Cutting a 15-site piece of the square lattice into fragments: lower bounds in the Hubbard model

The sites, with one orbital each, lie on a square grid:

 1   2   3   4
 5   6   7   8
 9  10  11  12  13
            14  15

The 21 nearest-neighbour bonds are 1–2–3–4, 5–6–7–8, 9–10–11–12–13, 14–15, 1–5, 2–6, 3–7, 4–8, 5–9, 6–10, 7–11, 8–12, 12–14 and 13–15. The Hamiltonian is H = −t Σ hᵢⱼ + Σ εᵢnᵢ + U Σ nᵢ↑nᵢ↓, where hᵢⱼ = Σσ (c†ᵢσ cⱼσ + h.c.) hops along a bond. Here t = 1 and U = 8, so energies are in units of t. The site energy εᵢ is −3 on site 6, and 0 elsewhere.

We bound E₀, the lowest energy of this finite lattice model with 13 electrons, using interacting pieces of at most six sites.

Bounds are rounded outwards (lower ones down, upper ones up), unless marked “about”. Gaps and percentages come from the printed numbers.

From above, the best determinant found, with Sᶻ = 3/2, gives −10.096 and a matrix-product state of bond dimension 200 gives E₀ ≤ −12.123, with a hopping energy of −12.9. For a lower bound, put xᵢ = nᵢ − 1 and qᵢ = xᵢ²/2. Since Σxᵢ = −2, the on-site terms equal 8Σqᵢ − 3x₆ − 11, and any multiple μ(Σxᵢ + 2) can be subtracted. If H is cut into pieces, E₀ is at least the sum of their lowest eigenvalues, each taken over all electron numbers N and spins S (Anderson's bound).

Start with the bonds. Each term is shared equally among those of the 21 pieces that contain it. Here μ = −3.6, which leaves a constant of −3.8. Like pieces share a row.

piece | how many | N, S | energy ≥
−h₁₂ + 4q₁ + (8/3)q₂ + 1.8x₁ + 1.2x₂ | 6 | 2, 0 | −0.953
−h₂₃ + (8/3)(q₂ + q₃) + 1.2(x₂ + x₃) | 2 | 2, 0 | −1.071
−h₂₆ + (8/3)q₂ + 2q₆ + 1.2x₂ + 0.15x₆ | 3 | 2, 0 | −1.230
−h₃₇ + (8/3)q₃ + 2q₇ + 1.2x₃ + 0.9x₇ | 5 | 2, 0 | −1.156
−h₆₇ + 2(q₆ + q₇) + 0.15x₆ + 0.9x₇ | 1 | 2, 0 | −1.285
−h₁₂,₁₃ + 2q₁₂ + 4q₁₃ + 0.9x₁₂ + 1.8x₁₃ | 2 | 2, 0 | −1.042
−h₁₃,₁₅ + 4(q₁₃ + q₁₅) + 1.8(x₁₃ + x₁₅) | 2 | 2, 0 | −0.829

So E₀ ≥ −3.8 − 6×0.953 − 2×1.071 − 3×1.230 − 5×1.156 − 1.285 − 2×1.042 − 2×0.829 = −26.157. The pieces' ground states disagree: ⟨q₂⟩ is 0.094 in {1, 2} but 0.146 in {2, 6} (the symmetry-averaged trial state has 0.111). Moving a little of a term to the piece where it contributes the higher energy raises the sum.

The next table tunes the shares, then adds a free-electron piece that spans the whole graph (its minimum is −Σ|one-electron levels|), and then lets overlapping pieces trade terms Sᵢ·Sⱼ, xᵢxⱼ and longer hops that cancel in the sum. Each entry has its own tuned μ.

pieces | how many | sites in each | equal | tuned | free piece | trades | gap/hopping energy | seconds
bonds | 21 | 2 | −25.85 | −25.43 | −19.87 | −19.87 | 60% | 1.9
stars (a site and its neighbours) | 15 | 3–5 | −17.60 | −15.69 | −15.69 | −15.50 | 26% | 3.8
connected triples | 42 | 3 | −20.39 | −19.27 | −18.11 | −17.44 | 41% | 13
squares | 7 | 4 | −15.16 | −14.92 | −14.92 | −14.90 | 22% | 1.3
fused squares (joined in pairs where they share a bond) | 8 | 4–6 | −14.34 | −13.69 | −13.69 | −13.60 | 11% | 28

For the fused squares, the three steps remove 29%, 0% and 4% of the equal shares' gap. Without the free piece, the tuned bonds do worse than simply dropping U, which gives about −24.41.

Here is a whole certificate on the fused squares, with the shares from the column “tuned” rounded. Here μ = −2.75, which leaves a constant of −5.5. One piece is left with no terms. A piece's slack is its mean in the trial state less its bound.

piece | copies | N, S | energy ≥ | slack
−0.7h₁₂ − 0.4h₁₅ − 0.55h₂₃ − 0.6h₂₆ − 0.25h₃₇ − 0.35(h₅₆ + h₆₇) + 4.3q₁ + 5.15q₂ + 2q₃ + 1.65q₅ + 2.65q₆ + 1.1q₇ + 1.5x₁ + 1.75x₂ + 0.75x₃ + 0.55x₅ − 0.1x₆ + 0.45x₇ | 1 | 5, 1/2 | −1.265 | 0.235
−0.3(h₁₂ + h₅₆ + h₉,₁₀) − 0.6(h₁₅ + h₅₉) − 0.2(h₂₆ + h₆,₁₀) + 3.7q₁ + 1.25q₂ + 4.75q₅ + 1.2q₆ + 3.8q₉ + 1.3q₁₀ + 1.25x₁ + 0.45x₂ + 1.65x₅ − 0.05x₆ + 1.3x₉ + 0.5x₁₀ | 1 | 5, 1/2 | −0.914 | 0.122
−0.45h₂₃ − 0.2(h₂₆ + h₆₇) − 0.65h₃₄ − 0.5h₃₇ − 0.4h₄₈ − 0.25h₇₈ + 1.6q₂ + 4.5q₃ + 4.05q₄ + 0.75q₆ + 2.05q₇ + 1.45q₈ + 0.55x₂ + 1.45x₃ + 1.4x₄ + 0.05x₆ + 0.65x₇ + 0.5x₈ | 1 | 5, 1/2 | −1.029 | 0.243
−0.35(h₃₄ + h₁₁,₁₂) − 0.25(h₃₇ + h₇,₁₁) − 0.6(h₄₈ + h₈,₁₂) − 0.5h₇₈ + 1.5q₃ + 3.95q₄ + 1.9q₇ + 4.85q₈ + 1.6q₁₁ + 2.3q₁₂ + 0.55(x₃ + x₁₁) + 1.35x₄ + 0.65x₇ + 1.7x₈ + 0.7x₁₂ | 1 | 5, 1/2 | −1.148 | 0.247
−0.35h₅₆ − 0.4h₅₉ − 0.3h₆₇ − 0.6h₆,₁₀ − 0.2h₇,₁₁ − 0.7h₉,₁₀ − 0.5h₁₀,₁₁ + 1.6q₅ + 2.65q₆ + q₇ + 4.2q₉ + 5.05q₁₀ + 1.8q₁₁ + 0.55x₅ − 0.15x₆ + 0.4x₇ + 1.45x₉ + 1.65x₁₀ + 0.65x₁₁ | 1 | 6, 0 | −1.178 | 0.231
−0.15h₆₇ − 0.2h₆,₁₀ − 0.25h₇₈ − 0.55h₇,₁₁ − 0.4h₈,₁₂ − 0.5h₁₀,₁₁ − 0.65h₁₁,₁₂ + 0.75q₆ + 1.95q₇ + 1.7q₈ + 1.65q₁₀ + 4.6q₁₁ + 2.35q₁₂ + 0.6(x₇ + x₁₀) + 0.55x₈ + 1.55x₁₁ + 0.7x₁₂ | 1 | 5, 1/2 | −1.149 | 0.379
−(h₁₂,₁₃ + h₁₂,₁₄ + h₁₃,₁₅ + h₁₄,₁₅) + 3.35q₁₂ + 8(q₁₃ + q₁₄ + q₁₅) + 1.35x₁₂ + 2.75(x₁₃ + x₁₄ + x₁₅) | 1 | 4, 0 | −1.547 | 0.149

So E₀ ≥ −5.5 − 1.265 − 0.914 − 1.029 − 1.148 − 1.178 − 1.149 − 1.547 = −13.730. The slacks add up to 1.606, which is this certificate's gap up to rounding, and 24% of that lies in the piece on {6, 7, 8, 10, 11, 12}. The best entry in the table of all the cuts gives −13.60 ≤ E₀ ≤ −12.123.